Anticommutation bounds for the Kitaev–Ising model on a ring of 12 with one edge capped

With Pauli matrices X, Y, Z on 13 sites, H is the sum of
ZᵢZⱼ − 4XᵢXⱼ on i–j = 1–2, 6–7, 9–10, 11–12
ZᵢZⱼ − 4YᵢYⱼ on i–j = 1–13, 2–3, 4–5, 7–8
−3ZᵢZⱼ on i–j = 1–12, 2–13, 3–4, 5–6, 8–9, 10–11
Bound its lowest eigenvalue E₀.

Bounds, including those on the stars' eigenvalues, are rounded outwards (lower ones down, upper ones up). Percentages come from the printed bounds.

The 22 terms alone give E₀ ≥ −8×1 − 8×4 − 6×3 = −58. If strings P anticommute in pairs, (Σ cP)² = Σ c². Split H into such groups, and add up their minima:
  −4X₁X₂ − 4Y₂Y₃ − 3Z₂Z₁₃ ≥ −√41
  Z₆Z₇ − 4Y₇Y₈ ≥ −√17
  −4X₆X₇ − 3Z₅Z₆ ≥ −5
  −4X₉X₁₀ − 3Z₈Z₉ ≥ −5
  −4X₁₁X₁₂ − 3Z₁₀Z₁₁ ≥ −5
  −4Y₁Y₁₃ − 3Z₁Z₁₂ ≥ −5
  −4Y₄Y₅ − 3Z₃Z₄ ≥ −5
  the 7 terms left, one by one, ≥ −7
So E₀ ≥ −7×1 − √41 − √17 − 5×5 ≥ −42.527.

Halving some terms between two groups does better:
  Z₁Z₂ − 2Y₂Y₃ ≥ −√5
  −2X₁X₂ − 4Y₁Y₁₃ − 3Z₁Z₁₂ ≥ −√29
  −2X₁X₂ − 2Y₂Y₃ − 3Z₂Z₁₃ ≥ −√17
  Z₆Z₇ − 2Y₇Y₈ ≥ −√5
  −2X₆X₇ + Z₇Z₈ ≥ −√5
  −2X₆X₇ − 2Y₇Y₈ ≥ −√8
  −4X₉X₁₀ − 3Z₈Z₉ ≥ −5
  −4X₁₁X₁₂ − 3Z₁₀Z₁₁ ≥ −5
  −2Y₄Y₅ − 3Z₃Z₄ ≥ −√13
  −2Y₄Y₅ − 3Z₅Z₆ ≥ −√13
  the 5 terms left, one by one, ≥ −5
So E₀ ≥ −3×√5 − √29 − √17 − √8 − 5×1 − 2×5 − 2×√13 ≥ −41.257.

Or split H into stars, each with half of each of one site's bonds. Their lowest eigenvalues are at least −3.965 for {1,2}, −3.001 for {3,4,5,6,8…13} and −3.373 for {7}, so E₀ ≥ −41.313.

From above, take a stabilizer state with X₉X₁₀ = X₁₁X₁₂ = Y₁Y₁₃ = Y₂Y₃ = Y₄Y₅ = Y₇Y₈ = +1 and Z₉Z₁₀ = Z₁₁Z₁₂ = Z₁Z₁₃ = Z₂Z₃ = Z₄Z₅ = Z₇Z₈ = −1. The other 10 terms average 0, as each anticommutes with one of these (Z₁Z₂ with Y₁Y₁₃, X₁X₂ with Z₁Z₁₃, Z₆Z₇ with Y₇Y₈, X₆X₇ with Z₇Z₈, Z₁Z₁₂ with X₁₁X₁₂, Z₂Z₁₃ with Y₁Y₁₃, Z₃Z₄ with Y₂Y₃, Z₅Z₆ with Y₄Y₅, …). So E₀ ≤ −6×4 − 6×1 = −30.

A Lanczos vector on 8192 states certifies E₀ ≤ −36.82507. Relative to that upper bound, the groups are 12% off, the stars 12% and the stabilizer state 19%. A moment bound minimizes ⟨H⟩ requiring only ⟨O†O⟩ ≥ 0, for O in the span of 1 and:
  the 39 single Paulis (102 moments after symmetry): E₀ ≥ −57.407, 56% off
  the 22 terms, knowing only which anticommute (Lovász): E₀ ≥ −40.398, 9.7% off
  the terms, with their true products (227 moments): E₀ ≥ −40.363, 9.6% off
  + all strings on a site or bond (650 moments, 0.2 s): E₀ ≥ −37.898, 2.9% off
  + products of touching terms (1184 moments, 0.8 s): E₀ ≥ −37.282, 1.2% off

Uncertified means of each type of term:
term | Lovász | last relaxation | a ground state
ZZ on 1–2, 6–7, 9–10, … | −0.851 | −0.775 | −0.768
XX | 0.659 | 0.643 | 0.665
ZZ on 1–13, 2–3, 4–5, … | −0.892 | −0.848 | −0.851
YY | 0.705 | 0.698 | 0.727
ZZ on 1–12, 2–13, 3–4, … | 0.644 | 0.518 | 0.448